A massless particle in a sum of two powers in two dimensions: local-energy bounds for a nonlocal operator

In the continuum in two dimensions (ħ = c = 1), H = |p| + V(r), where |p| = √(−∇²) and V = r^(5/2) + r. Bound the lowest level E for m = 0, |m| = 1 and |m| = 3. Gaps are relative to the kinetic energy.

Bounds are rounded outwards (lower ones down, upper ones up). Gaps come from the printed numbers.

Dividing out r^|m| turns each sector into the radial problem in D = 2 + 2|m| dimensions. The kernel of |p| is negative off the diagonal, so Barta's inequality survives: E ≥ inf L, with L = V + (|p|ψ)/ψ, for any positive ψ. Take ψ = z^h Q(z), with z = a²/(a² + r²), h = (D + 1)/2 and a polynomial Q. Since z^h is the Poisson kernel, |p| acts on it by a derivative in a, and further derivatives give |p|z^(h+j) = z^h Tⱼ(z)/a, with T₀ = 2hz − 1 and Tⱼ₊₁ = Tⱼ + [Tⱼ/2 − (1 − z)(hTⱼ + zTⱼ′)]/(h + j). For each number of terms, a is chosen anew and linear programs choose Q, which is rounded to integers, and interval arithmetic proves each infimum. The tables show L at a few radii, the Ritz upper bound from the same functions, and the gap between the two bounds.

For m = 0, D = 2, and the recursion starts with T₀ = −1 + 3z, T₁ = −1/3 − 2z + 5z², T₂ = −1/5 − 3z/5 − 3z² + 7z³ and T₃ = −1/7 − 12z/35 − 6z²/7 − 4z³ + 9z⁴.
- a = 1 and Q = 1 give L = V + (−1 + 3z) ≥ 2, tightest at r = 0. This ψ has ⟨|p|⟩ = 1 and ⟨V⟩ ≈ 2.1738.
- a = 1.2 and Q = 1 + 2969z give L = V + (−14860 − 89025z + 222675z²)/(18Q) ≥ 2.17, tightest at r ≈ 0.72.
- a = 1.5 and Q = 1 − 9z + 33z² give L = V + (−46 + 12z − 1440z² + 2310z³)/(15Q) ≥ 2.227, tightest at r ≈ 0 and 0.88.
- a = 0.8 and Q = 1 + 11160z − 15115z² + 6232z³ give L = V + (−55590 − 538464z + 3353115z² − 4575655z³ + 1963080z⁴)/(28Q) ≥ 2.25, tightest at r ≈ 0.31 and 0.89.
- a = 1.2 and Q = 5 − 63z + 306z² − 102z³ − 234z⁴ + 155z⁵ give L ≥ 2.292, tightest at r ≈ 0, 0.51 and 1.1.
terms | L(0.1) | L(0.3) | L(0.6) | L(1.2) | L(3) | lower | upper | gap | lower bound's time
1 | 2.07 | 2.10 | 2.08 | 3.01 | 17.89 | 2 | 3.174 | 83% | 7 ms
2 | 2.29 | 2.31 | 2.20 | 2.64 | 15.49 | 2.17 | 2.335 | 12% | 0.2 s
3 | 2.307 | 2.355 | 2.283 | 2.346 | 7.983 | 2.227 | 2.3141 | 6.1% | 0.3 s
4 | 2.328 | 2.251 | 2.303 | 2.459 | 14.48 | 2.25 | 2.3191 | 4.9% | 0.3 s
6 | 2.354 | 2.326 | 2.297 | 2.297 | 4.776 | 2.292 | 2.3128 | 1.5% | 0.5 s
With up to eight terms Ritz reaches 2.3128, which leaves a gap of 1.5% of the kinetic energy, itself about 1.42.

For |m| = 1, D = 4, and the recursion starts with T₀ = −1 + 5z, T₁ = −1/5 − 2z + 7z², T₂ = −3/35 − 3z/7 − 3z² + 9z³ and T₃ = −1/21 − 4z/21 − 2z²/3 − 4z³ + 11z⁴.
- a = 1 and Q = 1 give L = V + (−1 + 5z) ≥ 3.41, tightest at r ≈ 0.83. This ψ has ⟨|p|⟩ = 2 and ⟨V⟩ ≈ 2.05504.
- a = 1.2 and Q = 1 + 7z give L = V + (−12 − 45z + 245z²)/(6Q) ≥ 3.47, tightest at r ≈ 0.87.
- a = 1.5 and Q = 1 − 14z + 113z² give L = V + (−552 − 1080z − 30590z² + 71190z³)/(105Q) ≥ 3.58, tightest at r ≈ 0.88.
- a = 1.5 and Q = 2 − 17z + 44z² − 15z³ give L = V + (−116 + 1960z − 16870z² + 31920z³ − 11550z⁴)/(105Q) ≥ 3.635, tightest at r ≈ 0 and 0.95.
- a = 1.2 and Q = 53 − 612z + 2522z² − 3514z³ + 2107z⁴ − 453z⁵ give L ≥ 3.6976, tightest at r ≈ 0 and 0.58.
terms | L(0.15) | L(0.4) | L(0.8) | L(2) | L(4) | lower | upper | gap | lower bound's time
1 | 4.05 | 3.81 | 3.42 | 7.66 | 35.29 | 3.41 | 4.056 | 28% | 10 ms
2 | 3.99 | 3.83 | 3.49 | 7.26 | 34.52 | 3.47 | 3.732 | 11% | 0.2 s
3 | 3.81 | 3.78 | 3.59 | 6.23 | 26.23 | 3.58 | 3.713 | 5.7% | 0.2 s
4 | 3.741 | 3.768 | 3.657 | 4.403 | 34.71 | 3.635 | 3.7108 | 3.3% | 0.3 s
6 | 3.7708 | 3.7173 | 3.7040 | 3.7018 | 35.43 | 3.6976 | 3.70786 | 0.44% | 0.5 s
With up to eight terms Ritz reaches 3.70758, which leaves a gap of 0.43% of the kinetic energy, itself about 2.33.

For |m| = 3, D = 8, and the recursion starts with T₀ = −1 + 9z, T₁ = −1/9 − 2z + 11z², T₂ = −1/33 − 3z/11 − 3z² + 13z³ and T₃ = −5/429 − 12z/143 − 6z²/13 − 4z³ + 15z⁴.
- a = 1.2 and Q = 1 give L = V + (−5 + 45z)/6 ≥ 5.59, tightest at r ≈ 1.0. This ψ has ⟨|p|⟩ = 10/3 and ⟨V⟩ ≈ 2.8335.
- a = 0.8 and Q = 18 − 41z + 26z² give L = V + (−7045 + 117270z − 261855z² + 167310z³)/(396Q) ≥ 5.69, tightest at r ≈ 1.1.
- a = 2 and Q = 1 + 7014z − 26950z² + 27631z³ give L = V + (−40856 − 1285239z + 20770926z² − 65904982z³ + 59268495z⁴)/(286Q) ≥ 5.819, tightest at r ≈ 0 and 1.4.
- a = 1.5 and Q = 142 − 880z + 1132z² + 2262z³ − 4337z⁴ + 1880z⁵ give L ≥ 5.8672, tightest at r ≈ 0.67 and 1.1.
- With two terms the search removed under 15% of the error, so no bound is listed.
terms | L(0.2) | L(0.6) | L(1.2) | L(2.5) | L(6) | lower | upper | gap | lower bound's time
1 | 6.68 | 6.05 | 5.69 | 12.95 | 93.64 | 5.59 | 6.167 | 15% | 9 ms
3 | 11.44 | 5.71 | 5.71 | 12.68 | 93.44 | 5.69 | 5.958 | 7.1% | 0.2 s
4 | 5.948 | 5.935 | 5.822 | 13.378 | 94.02 | 5.819 | 5.8785 | 1.6% | 0.3 s
6 | 6.003 | 5.8692 | 5.8681 | 11.380 | 94.36 | 5.8672 | 5.87400 | 0.18% | 0.5 s
With up to eight terms Ritz reaches 5.87390, which leaves a gap of 0.18% of the kinetic energy, itself about 3.77.

The step from m = 0 to |m| = 1 is between 1.384 and 1.416.